The one-dimensional soft-Coulomb model of [He–He–H]²⁺

Three electrons on a continuous line repel by w(r) = 1/√(r² + 0.5625), in atomic units. Fixed nuclei of charges 2, 2 and 1 at x = −3, 1 and 3 attract each with v(x) = −2/√((x + 3)² + 0.5625) − 2/√((x − 1)² + 0.5625) − 1/√((x − 3)² + 0.5625). E is the lowest quartet. Nuclear repulsion is not included.

Bounds, including those on v and orbital energies, are rounded outwards (lower ones down, upper ones up). Gaps come from the printed numbers.

Cutting the line at ±10 with Neumann conditions can only lower E, and v ≥ −0.543 outside. With one, two or three electrons out there, their repulsion dropped and the rest bounded as below, the energy is at least −5.263 − 0.543 = −5.806, −2.934 − 2 × 0.543 = −4.020 or −3 × 0.543 = −1.629. So a lower bound for |x| < 10 holds on the whole line, up to −5.806.

At the nuclei, v(−3) = −8/3 − 2/√16.5625 − 1/√36.5625 = −3.323, v(1) = −2/√16.5625 − 8/3 − 1/√4.5625 = −3.626 and v(3) = −2/√36.5625 − 2/√4.5625 − 4/3 = −2.600. Inside the cuts, orbitals 1 to 6 have energies of at least −2.934, −2.590, −2.125, −1.710, −1.340, −1.021. Dropping w gives E ≥ −2.934 − 2.590 − 2.125 = −7.649.

A preliminary trial state gives E ≤ −6.63. Bazley's inequality w ≥ P[P(w + c)⁻¹P]⁻¹P − c holds for any projection P and shift c > 0. If P keeps the orbital products with energy under the cutoff −6.63 + 3c, all others stay at or above −6.63, and a finite matrix gives the bound. Projected singly, the pairs in the orbitals (1,2,3), even or odd under exchange, would trade means for harmonic means:
pair | number | ⟨w⟩ | 1/⟨1/(w + 0.1)⟩ − 0.1
(1,2) odd | 1 | 0.279 − 0.010 ≈ 0.269 | 0.252
(1,3) odd | 1 | 0.660 − 0.129 ≈ 0.531 | 0.467
(2,3) odd | 1 | 0.291 − 0.024 ≈ 0.267 | 0.228
First order is about −7.649 + 0.269 + 0.531 + 0.267 ≈ −6.582. The cutoff −6.33 keeps seven quartets and gives −6.659. The best trial state's main configurations in the first eight orbitals have these uncertified weights.
orbitals | energy | in that matrix's lowest state | in the best trial state
(1,2,3) | −2.934 − 2.590 − 2.125 = −7.649 | 0.9406 | 0.9318
(1,2,4) | −2.934 − 2.590 − 1.710 = −7.234 | 0.0323 | 0.0309
(1,2,5) | −2.934 − 2.590 − 1.340 = −6.864 | 0.0147 | 0.0170
(1,3,4) | −2.934 − 2.125 − 1.710 = −6.769 | 0.0088 | 0.0101
(1,2,6) | −2.934 − 2.590 − 1.021 = −6.545 | 0.0022 | 0.0032
(2,3,4) | −2.590 − 2.125 − 1.710 = −6.425 | 0.0011 | 0.0028
(2,3,5) | −2.590 − 2.125 − 1.340 = −6.055 | left out | 0.0014
all others | – | 0.0003 | 0.0028

Rayleigh–Ritz with walls at ±10 gives upper bounds, and gaps are relative to w's effect, 1.01.
c | cutoff | Neumann states | lower | upper | gap | time
0.1 | −6.33 | 7 | −6.659 | −6.627 | 3.2% | 40 ms
0.3 | −5.73 | 17 | −6.645 | −6.630 | 1.5% | 40 ms
0.7 | −4.53 | 59 | −6.6379 | −6.6341 | 0.38% | 50 ms
1.5 | −2.13 | 296 | −6.63583 | −6.63517 | 0.065% | 0.10 s
3 | 2.37 | 1204 | −6.635417 | −6.635330 | 0.0086% | 0.94 s
So −6.635417 ≤ E ≤ −6.635330. The trial state has ⟨Σw⟩ ≈ 0.962 and largest natural occupations 1.000, 0.999, 0.998, 0.001, with 1.03, 1.12 and 0.85 electrons nearest to x = −3, 1 and 3.

Moving the three nuclei gives:
spacings | nuclear repulsion | that plus E
3, 1 | 2w(1) + 4w(3) + 2w(4) = 3.3850 | [−3.90291, −3.90220]
3.5, 1.5 | 2w(1.5) + 4w(3.5) + 2w(5) = 2.7056 | [−4.23265, −4.23217]
4, 2 | 2w(2) + 4w(4) + 2w(6) = 2.2499607 | [−4.385457, −4.385369]
4.5, 2.5 | 2w(2.5) + 4w(4.5) + 2w(7) = 1.9271 | [−4.45607, −4.45567]
5.5, 3.5 | 2w(3.5) + 4w(5.5) + 2w(9) = 1.5008 | [−4.50408, −4.50395]
The total falls at each step outwards.